Five particles with anharmonic springs: the lowest level of each permutation symmetry

Five particles of equal mass move in the three-dimensional continuum at zero total momentum, with H = Σpᵢ²/2m + Σv(rᵢⱼ) over 10 pairs and v(r) = r² + r⁴. Units are ħ = m = 1. Functions of their positions are sorted by Young diagrams, from the symmetric [5] to the antisymmetric [1,1,1,1,1]. Bound the bottom E of the spectrum for each diagram. Which orderings follow?

Bounds and ranges are rounded outwards (lower ends down, upper ends up). Gaps come from the printed numbers.

Pairs. At zero total momentum H is the sum over pairs of ap² + v with a = 2/5 (Hall–Post), so an even pair is above that operator's lowest even level, and an odd pair above its lowest odd one. These are at least 2.676 and 4.781. On average, even pairs outnumber odd ones by the diagram's content, Σ(column − row).
Stars. H is also half the sum, over each choice of a central particle, of the others moving independently around it in ap² + v with a = 1/4 (Lévy-Leblond). They must fill its levels as if each column of the diagram were one kind of fermion. Let Fₙ be the sum of the lowest n states; labels such as 1p count the levels within a partial wave. A column of length n then contributes [(5 − n)Fₙ + nFₙ₋₁]/2. The lowest states are at or above 2.025 (1s) and 3.601 (1p ×3).
diagram | content | even, odd pairs | pairs: E ≥
[5] | 10 | 10, 0 | 26.76
[4,1] | 5 | 7.5, 2.5 | 32.02
[3,2] | 2 | 6, 4 | 35.18
[3,1,1] | 0 | 5, 5 | 37.28
[2,2,1] | −2 | 4, 6 | 39.39
[2,1,1,1] | −5 | 2.5, 7.5 | 42.54
[1,1,1,1,1] | −10 | 0, 10 | 47.81
Stars beat pairs for none of these; for [1,1,1,1,1] they give 2.5 F₄ ≥ 32.07.

Upper bounds come from one determinant for each column, a product that has exactly that symmetry because the columns fill nested sets of oscillator orbitals, the lowest being exp(−r²/2s), filled in the order x, y, z, xx, xy, xz, yy, …. With Q quanta, their internal kinetic energy is (Q + 6)/2s, and their potential energy is a sum of Talmi integrals Iₖ, the means of v in the densities r²ᵏ exp(−r²/2s). As v is convex in r², any tangent α + λr² lies below it, and that solvable problem bounds E from the same side (envelope theory). The gap to the best lower bound is relative to the trial state's kinetic energy.
diagram | Q | ⟨V⟩ | s | E ≤ | envelope: E ≥ | gap
[5] | 0 | 10I₀ | 0.187 | 26.90 | 24.55 | 0.87%
[4,1] | 1 | (15/2)I₀ + (5/2)I₁ | 0.181 | 32.23 | 29.39 | 1.1%
[3,2] | 2 | (23/4)I₀ + (7/2)I₁ + (3/4)I₂ | 0.176 | 37.70 | 34.39 | 11%
[3,1,1] | 2 | 5I₀ + 5I₁ | 0.177 | 37.52 | 34.39 | 1.1%
[2,2,1] | 3 | (7/2)I₀ + (11/2)I₁ + I₂ | 0.172 | 43.02 | 39.54 | 13%
[2,1,1,1] | 3 | (5/2)I₀ + (15/2)I₁ | 0.174 | 42.78 | 39.54 | 0.93%
[1,1,1,1,1] | 5 | (81/8)I₁ − (11/4)I₂ + (21/8)I₃ | 0.165 | 54.42 | 50.24 | 13%

What follows. The bounds order 19 of the 21 pairs of diagrams, through chains of these steps: [5] is below [4,1]; [4,1] is below [3,2] and [3,1,1]; [3,2] and [3,1,1] are below [2,2,1] and [2,1,1,1]; [2,2,1] and [2,1,1,1] are below [1,1,1,1,1]. The step from [5] to [4,1] costs between 5.12 and 5.47.